Twelve strictly correlated dipoles in a harmonic dot

In the continuous plane, twelve dipoles have the angle-averaged density ρ of oscillator orbitals of unit length, with four internal states. By radial nodes and angular momentum, the occupations are 4 in (0, 0) and 8 in (0, 1). Pairs at distance d repel with w = 1/d³. V is the least mean repulsion of any plan, a joint distribution of the 12 positions with density ρ.

Bounds on V are rounded outwards (lower ones down, upper ones up), and percentages come from the printed numbers unless stated otherwise.

A first bound uses only ∫r²ρ = 4·1 + 8·2 = 20. As Σ_{i<j} d² = 12Σ|r_i|² − |Σr_i|², the mean d² of the 66 pairs is at most (2/11)·20 ≈ 3.64, and since w is falling and convex in d², V is at least 66 times w at that d²: V ≥ 9.5.

Upper bounds. The mean number N(r) within r is 1, 2, … at r = 0.479, 0.663, 0.804, 0.926, 1.04, 1.15, 1.27, 1.39, 1.52, 1.69, 1.93. Cut ρ into 2400 thin annuli of equal weight, deal them into 200 equally likely configurations, optimize each one's angles and rotate it at random. Placing dipoles at N(r) = t, 1 + t, 2 + t, … for 0 < t < 1 gives V ≤ 32.818, the zigzag t, 2 − t, 2 + t, 4 − t, 4 + t, … gives 32.367, and annealing the deal gives 32.091 (10 s).

Lower bounds. Suppose w ≥ g = u(r) + u(r′) + Σ_{l≤L} K_l(r, r′) cos lθ at all radii and mutual angles θ, where each kernel K_l is positive semidefinite. Summed over all pairs and self-pairs, its term is a sum of squared multipole moments, which average at least those of ρ (zero for l > 0). So V ≥ 11∫ρu + ½∬ρρK₀ − ½Σ∫ρK_l(r, r). A semidefinite program finds g in 20 radial splines, and interval arithmetic checks it everywhere, lowering it slightly where needed. Gaps to the best plan are relative to its repulsion:
L | unknowns | V ≥ | gap | time | g at r = r′ = 1.2
0 | 210 | 9.674 | 70% | 6 s | 0.072
1 | 420 | 19.010 | 41% | 11 s | 0.199 + 0.220 cos θ
2 | 630 | 25.408 | 21% | 11 s | 0.377 + 0.535 cos θ + 0.230 cos 2θ
3 | 840 | 29.274 | 8.8% | 11 s | 0.583 + 0.898 cos θ + 0.507 cos 2θ + 0.202 cos 3θ
4 | 1050 | 31.101 | 3.1% | 15 s | 0.783 + 1.240 cos θ + 0.787 cos 2θ + 0.404 cos 3θ + 0.146 cos 4θ
6 | 1470 | 31.850 | 0.75% | 20 s | 0.987 + 1.575 cos θ + 1.067 cos 2θ + 0.623 cos 3θ + 0.307 cos 4θ + 0.115 cos 5θ + 0.023 cos 6θ
8 | 1890 | 31.853 | 0.74% | 36 s | 0.986 + 1.573 cos θ + 1.066 cos 2θ + 0.622 cos 3θ + 0.307 cos 4θ + 0.115 cos 5θ + 0.024 cos 6θ + 0.001 cos 7θ
Terms of g under 0.0005 in size are left out.

So 31.853 ≤ V ≤ 32.091. What follows is uncertified. In the best plan, multipole fluctuations account for 6% of the unrounded gap (l = 0), 8% (l = 1), 11% (l = 2), 5% (l = 3) and 4% (l = 4). The rest is any other l, w − g on the plan's pairs, and discretization.

The bound's derivative approximates the Kantorovich potential v = δV/δρ; a trap −v would balance the repulsion. The last three columns are averages over the best plan, for a dipole at r and for the count within r:
r | N(r) | ρ | v − v(2.4) | outward force | distance to nearest neighbour | count's variance
0.22 | 0.20 | 1.3 | 12.0 | 0.67 | 0.87 | 0.16
0.38 | 0.61 | 1.4 | 11.9 | 1.3 | 0.85 | 0.24
0.63 | 1.80 | 1.5 | 11.1 | 5.5 | 0.84 | 0.41
0.8 | 2.97 | 1.5 | 10.0 | 7.6 | 0.86 | 0.51
0.95 | 4.21 | 1.4 | 8.71 | 9.3 | 0.87 | 0.35
1.1 | 5.54 | 1.3 | 7.21 | 11 | 0.85 | 0.81
1.2 | 6.43 | 1.2 | 6.20 | 9.9 | 0.88 | 0.54
1.4 | 8.10 | 0.88 | 4.34 | 8.5 | 0.93 | 0.60
1.5 | 8.84 | 0.74 | 3.54 | 7.6 | 0.95 | 0.63
1.7 | 10.05 | 0.48 | 2.23 | 5.6 | 1.0 | 0.46
2.1 | 11.43 | 0.15 | 0.627 | 2.7 | 1.2 | 0.55
2.4 | 11.82 | 0.050 | 0 | 1.6 | 1.5 | 0.15

How closely the rounded series for g follow w at r = r′ = 1.2:
θ | w | L = 1 | L = 2 | L = 4 | L = 8
15° | 32.529 | 0.412 | 1.093 | 3.021 | 4.051
30° | 4.172 | 0.390 | 0.955 | 2.177 | 2.603
45° | 1.291 | 0.355 | 0.755 | 1.228 | 1.271
60° | 0.579 | 0.309 | 0.530 | 0.533 | 0.546
75° | 0.321 | 0.256 | 0.316 | 0.210 | 0.294
90° | 0.205 | 0.199 | 0.147 | 0.142 | 0.203
105° | 0.145 | 0.142 | 0.039 | 0.139 | 0.139
120° | 0.111 | 0.089 | −0.006 | 0.101 | 0.101
150° | 0.080 | 0.008 | 0.029 | 0.030 | 0.080
180° | 0.072 | −0.021 | 0.072 | 0.072 | 0.072

Each program's dual is a relaxed pair distribution. In any plan 12 + 2⟨Σ_{i<j} cos lθ⟩ is a mean square, but these distributions need to keep it nonnegative only for l ≤ L:
l | L = 1 | L = 2 | L = 4 | L = 8 | plan
1 | 0.6 | 0.1 | 0.2 | 0.3 | 0.4
2 | −114 | 1.6 | 0.3 | 0.4 | 0.3
3 | 42 | −101 | 3 | 0.7 | 0.7
4 | 128 | 53 | 5 | 8 | 6
5 | −35 | 21 | −59 | 3 | 4
6 | −85 | 99 | 76 | 1.8 | 3

Some of the plan's configurations, as radii and angles from the outermost, with their repulsion before rounding:
1.8 at 0°, 1.8 at 60°, 1.7 at 240°, 1.6 at 181°, 1.5 at 121°, 1.1 at 327°, 1.0 at 277°, 0.92 at 25°, 0.84 at 84°, 0.83 at 218°, 0.74 at 151°, 0.16 at 320°: repulsion 31.8
2.2 at 0°, 2.2 at 122°, 1.5 at 301°, 1.5 at 181°, 1.4 at 241°, 1.1 at 86°, 1.1 at 36°, 0.94 at 344°, 0.93 at 138°, 0.68 at 280°, 0.67 at 202°, 0.27 at 60°: repulsion 31.0
2.3 at 0°, 2.0 at 127°, 1.7 at 301°, 1.4 at 187°, 1.3 at 242°, 1.2 at 37°, 1.1 at 87°, 0.99 at 346°, 0.90 at 139°, 0.74 at 288°, 0.54 at 207°, 0.35 at 48°: repulsion 31.3
3.1 at 0°, 1.7 at 101°, 1.7 at 54°, 1.4 at 184°, 1.3 at 329°, 1.1 at 232°, 1.1 at 281°, 1.0 at 137°, 1.0 at 17°, 0.71 at 78°, 0.45 at 187°, 0.41 at 325°: repulsion 31.5
1.9 at 0°, 1.6 at 179°, 1.5 at 93°, 1.4 at 272°, 1.3 at 48°, 1.2 at 227°, 1.2 at 318°, 1.1 at 135°, 0.80 at 5°, 0.63 at 184°, 0.54 at 82°, 0.46 at 279°: repulsion 33.7